Stretching zero-point energy of 2-methylcyclopenta-1,3-diene

Consider the 8 bonds to hydrogen of 2-methylcyclopenta-1,3-diene (SMILES CC1=CCC=C1), leaving out all other motion: 1 and 2 are C–H (1.104 Å, a = 1.95 Å⁻¹); 3 is C–H (1.100 Å, a = 1.93 Å⁻¹); 4 is C–H (1.092 Å, a = 1.91 Å⁻¹); 5 and 6 are C–H (1.108 Å, a = 1.95 Å⁻¹); 7 is C–H (1.091 Å, a = 1.91 Å⁻¹); 8 is C–H (1.093 Å, a = 1.91 Å⁻¹). With Δrᵢ a bond's extension and aᵢ its Morse parameter, let xᵢ = aᵢΔrᵢ ∈ ℝ, pᵢ = −i∂/∂xᵢ and yᵢ = 1 − exp(−xᵢ). Wilson's kinetic matrix and B3LYP/def2-SVP force constants, rounded and without couplings under 0.4%, give symmetric matrices g and f. In cm⁻¹, H = p·gp + y·fy, with

p·gp = 68.9(p₁² + p₂² + p₅² + p₆²) + 67.5p₃² + 66.1(p₄² + p₇² + p₈²) − 3p₁p₂ − 3.3(p₁p₃ + p₂p₃) − 2.9p₅p₆,
y·fy = 34300(y₁² + y₂²) + 36000y₃² + 39000y₄² + 33600(y₅² + y₆²) + 39200y₇² + 38700y₈² + 530y₁y₂ + 320(y₁y₃ + y₂y₃) + 650y₅y₆.

Bound its lowest eigenvalue E. All claims are about this model, not about experiment.

Bounds, including any figure marked "at least", are rounded outwards (lower ones down, upper ones up); within lower bounds, ε and d·η/2 are rounded up, and the bonds' energies down. The percentages below come from the printed numbers.

Uncoupled, each bond would be a Morse oscillator with energy √(gᵢᵢfᵢᵢ) − gᵢᵢ/4, in all 2·1520.0681 + 1541.9707 + 1589.0590 + 2·1504.3006 + 1593.1706 + 1582.8718 = 12355.8095. Since |2gᵢⱼpᵢpⱼ| ≤ ε(gᵢᵢpᵢ² + gⱼⱼpⱼ²) for ε = |gᵢⱼ|/√(gᵢᵢgⱼⱼ), and likewise for f, paying for the cross terms leaves the shares (0.953, 0.953, 0.95, 1, 0.978, 0.978, 1, 1) of the gᵢᵢ and (0.987, 0.987, 0.99, 1, 0.99, 0.99, 1, 1) of the fᵢᵢ. So E ≥ 2·1474.52 + 1495.72 + 1589.05 + 2·1480.3 + 1593.17 + 1582.87 = 12170.45, and with one quantum in bond 1 the next level is at least 15021.02.

Completing a square with any vector field F(x) gives p·gp ≥ div F − F·g⁻¹F. Take F = N(y − η) for a matrix N with diagonal d, so that div F = Σdᵢ(1 − yᵢ), and put η = f⁻¹d/2. What remains is a quadratic form, and

E ≥ tr N − d·η/2 whenever f − Nᵀg⁻¹N ⪰ 0.

For N = diag(1510.6, 1510.6, 1527.7, 1605.5, 1512.6, 1512.6, 1609.6, 1599.3) that matrix has the pivots 1140, 946, 6.92, 4.08, 378, 8.33, 4.66, 4.68, and E ≥ 12388.5 − 132.22. The choice N = √(gf) makes the matrix vanish. Its trace is half the sum of the harmonic frequencies 3025.4, 3030.2, 3060.0, 3095.8, 3138.8, 3198.8, 3211.2, 3219.4, which before their rounding is at least 12489.817. It has d = (1536.96, 1536.96, 1558.52, 1605.58, 1521.35, 1521.35, 1609.70, 1599.40) and η = (0.0221, 0.0221, 0.0214, 0.0206, 0.0224, 0.0224, 0.0205, 0.0207), whose unrounded values give d·η/2 ≤ 134.421.

From above, take the product of exp(−bᵢ(1 − mᵢ)xᵢ + bᵢyᵢ), with b = (22.31, 22.31, 23.09, 24.29, 22.08, 22.08, 24.35, 24.2) and means ⟨y⟩ = m = (0.0221, 0.0221, 0.0215, 0.0206, 0.0224, 0.0224, 0.0205, 0.0207). Its energy is 6110.73 (kinetic) + 6111.62 (variances) + 134.36 (m·fm). Ritz's method multiplies it by polynomials in y. Each distance below is to the best opposite bound, 12355.407116 or 12355.407118, relative to the anharmonic correction 134.421.

method | bound | distance | time
N diagonal | ≥ 12256.28 | 74% | 30 ms
N on bonds that meet (16 entries) | ≥ 12355.396 | 0.0083% | 30 ms
N full (64 entries) | ≥ 12355.396 | 0.0083% | 10 ms
degree 0 (1 function) | ≤ 12356.8 | 1.0% | 40 ms
degree 2 (45 functions) | ≤ 12355.428 | 0.016% | 40 ms
degree 4 (495 functions) | ≤ 12355.407149 | 2.5×10⁻⁵% | 60 ms
degree 6 (3003 functions) | ≤ 12355.407118 | 1.5×10⁻⁶% | 100 ms

Temple's inequality, with the variance 0.002037 at degree 6 and the next level's bound 15021.02, gives E ≥ 12355.407116. That beats the full N. So 12355.407116 ≤ E ≤ 12355.407118 for 2-methylcyclopenta-1,3-diene, and the uncoupled value is too high by at least 0.40.

Forcing some entries of N to zero, and maximizing its trace again, shows what the 5 kinds of pair with the largest |NᵢⱼNⱼᵢ| are worth; the loss is the fall in the lower bound. Couplings are relative to the geometric mean of the diagonal, and the correlation of the y's is the Ritz state's.

pairs | bonds | in g | in f | correlation | loss
(1,3) (2,3) | C–H, C–H | −0.024 | 0.005 | −0.014 | 43
(1,2) | C–H, C–H | −0.022 | 0.008 | −0.015 | 21
(5,6) | C–H, C–H | −0.021 | 0.010 | −0.015 | 17
(1,4) (2,4) | C–H, C–H | 0 | 0 | 0.000 | <0.3
(1,5) (2,6) | C–H, C–H | 0 | 0 | −1×10⁻¹¹ | <0.3

For other masses, recalculate the full N, and the Ritz value at degree 6 with b and m adapted to the new g. A deuteron on bond 1 makes g₁₁ = 37.12 and 11954.042 ≤ E ≤ 11954.054. A deuteron on bond 3 makes g₃₃ = 36.37 and 11948.221 ≤ E ≤ 11948.233. A deuteron on bond 4 makes g₄₄ = 35.61 and 11935.904 ≤ E ≤ 11935.915. A deuteron on bond 5 makes g₅₅ = 37.12 and 11958.410 ≤ E ≤ 11958.421. A deuteron on bond 7 makes g₇₇ = 35.61 and 11934.811 ≤ E ≤ 11934.822. A deuteron on bond 8 makes g₈₈ = 35.61 and 11937.550 ≤ E ≤ 11937.561. In this model deuterium therefore prefers bond 7 (C–H), by at least 1.0 cm⁻¹.

Gaps and ratios use the printed bounds unless stated. Intermediate decimals and uncertified values are each rounded from full precision. The final lower bound is from Temple's inequality.